Enclosing the natural occupation numbers of HSO

HSO lies in the yz plane, with z pointing from S to O and H on the +y side. It has S–H = 1.39 Å, S–O = 1.53 Å and ∠HSO = 104°. Ĥ is the Coulomb Hamiltonian of 13 electrons (12 more are frozen) in 9 orbitals: 6a′² 7a′² 8a′² 9a′² 2a″² 10a′² 3a″¹ of Hartree–Fock (ROHF) in cc-pVDZ, and the 2 virtual combinations closest to the STO-3G space. Its rounded integrals define a finite-basis problem, not the continuum one. Energies are in mEh, with totals counted from E(ROHF) = −472.908 Eh. The spin-averaged Fock levels are 6a′ −1386 (74% on O), 7a′ −923 (60% on S), 8a′ −656 (52% on O), 9a′ −594 (67% on O), 2a″ −506 (78% on S), 10a′ −457 (41% on O), 3a″ −193 (78% on O), 11a′ 361 (52% on S) and 12a′ 419 (61% on S). Percentages are uncertified weights of orbitals on atoms and, below, of vectors in excitations i → a of the ROHF determinant (only the largest are listed).

ψ is the lowest of 910 ²A″ states (in Cs), and n₁ ≥ … ≥ n₉ are the eigenvalues of its spin-summed one-electron density matrix. Given sharp floors L under its energy and β under the next level, bound them from the energies E and occupations of trial states φ: configuration interaction truncated by excitation rank. Bounds are rounded outwards. Widths are taken from the printed bounds; other table entries, intermediate steps and diagnostics use unrounded values.

As an exception, sums of occupations come from their rounded bounds. The margin (±) from Weyl's inequality is rounded up.

The second ²A″ level (84% 2a″ → 3a″), rounded down, is β = 140. A verified Cholesky factorization of Ĥ − β plus a rank-one term proves that only ψ lies below it (this step needs the whole matrix, and is not timed below). A converged Temple bound gives L ≈ −64.27847. By Eckart, the angle between φ and ψ has sin²θ ≤ (E − L)/(β − L). Half of any orbital's occupation is a probability, sin²α, and no measurement separates two states by more than their angle, so α moves by at most θ. By min–max this holds for each n_k.

CISD lies 2.6246 above L, so θ ≤ arcsin √(2.6246/204.278) ≈ 0.1136. Its n₈ = 0.0370 has α = 0.1365, so ψ's lies between 2 sin²(0.1365 − θ) and 2 sin²(0.1365 + θ), in [0.001, 0.123]. Its n₆ = 1.9671 has α = 1.4423, so ψ's lies between 2 sin²(1.4423 − θ) and 2 sin²(1.4423 + θ), in [1.885, 2]. Weyl's inequality with the trace distance gives only n₈ = 0.0370 ± 0.227, which does not even prove it positive. The last column divides by the uncertified true n₈ = 0.0407.
φ | dimension | ms to find φ | E − L | θ ≤ | true θ (uncertified) | n₆ of φ | of ψ | n₈ of φ | of ψ | width/n₈
ROHF | 1 | <0.1 | 64.3 | 0.596 | 0.27 | 2 | [1.370, 2] | 0 | [0, 0.630] | 15
CIS | 22 | 0.2 | 62.8 | 0.588 | 0.27 | 1.9987 | [1.337, 2] | 0.0013 | [0, 0.663] | 16
CISD | 160 | 1 | 2.62 | 0.114 | 0.044 | 1.9671 | [1.885, 2] | 0.0370 | [0.001, 0.123] | 3.0
CISDT | 490 | 13 | 1.39 | 0.0828 | 0.026 | 1.9659 | [1.910, 1.996] | 0.0387 | [0.006, 0.098] | 2.3
CISDTQ | 815 | 55 | 0.0254 | 0.0112 | 0.0029 | 1.9641 | [1.957, 1.970] | 0.0407 | [0.034, 0.048] | 0.34

With CISDTQ's θ ≤ 0.0112:
occupation | φ's natural orbital | in φ | α | in ψ
n₁ | 84% 6a′ | 1.9988 | 1.5467 | [1.9975, 1.9997]
n₂ | 72% 7a′ | 1.9965 | 1.5292 | [1.9944, 1.9982]
n₃ | 32% 9a′ | 1.9918 | 1.5067 | [1.9886, 1.9944]
n₄ | 98% 2a″ | 1.9766 | 1.4624 | [1.9715, 1.9812]
n₅ | 70% 10a′ | 1.9727 | 1.4537 | [1.967, 1.978]
n₆ | 49% 9a′ | 1.9641 | 1.4364 | [1.957, 1.970]
n₇ | 98% 3a″ | 1.0224 | 0.7966 | [1, 1.045]
n₈ | 100% 12a′ | 0.0407 | 0.1431 | [0.034, 0.048]
n₉ | 100% 11a′ | 0.0363 | 0.1352 | [0.030, 0.043]

The weak occupations, from n₈ on, add up to [0.064, 0.091], while 13 less the others gives [0.033, 0.124]. Between 0.02 and 1.98, a common rule for choosing active orbitals, lie n₅ to n₉, and n₄ remains undecided. Lowering L by 0.1 would widen n₈ to [0.027, 0.056], by 1 to [0.010, 0.091] and by 10 to [0, 0.250].

Varying S–H, with new orbitals, CISDTQ gives:
S–H | E − L | β − L | θ ≤ | n₆ of φ | of ψ | n₈ of φ | of ψ
1.20 Å | 0.0119 | 208 | 0.00758 | 1.9648 (9a′) | [1.9606, 1.9687] | 0.0400 (11a′) | [0.0359, 0.0444]
1.39 Å | 0.0254 | 204 | 0.0112 | 1.9641 (9a′) | [1.957, 1.970] | 0.0407 (12a′) | [0.034, 0.048]
1.60 Å | 0.0593 | 198 | 0.0174 | 1.9483 (10a′) | [1.936, 1.959] | 0.0660 (11a′) | [0.054, 0.079]
1.90 Å | 0.170 | 157 | 0.0330 | 1.8874 (10a′) | [1.855, 1.916] | 0.1367 (11a′) | [0.105, 0.172]
2.20 Å | 0.362 | 98 | 0.0610 | 1.7955 (10a′) | [1.715, 1.864] | 0.2367 (11a′) | [0.163, 0.321]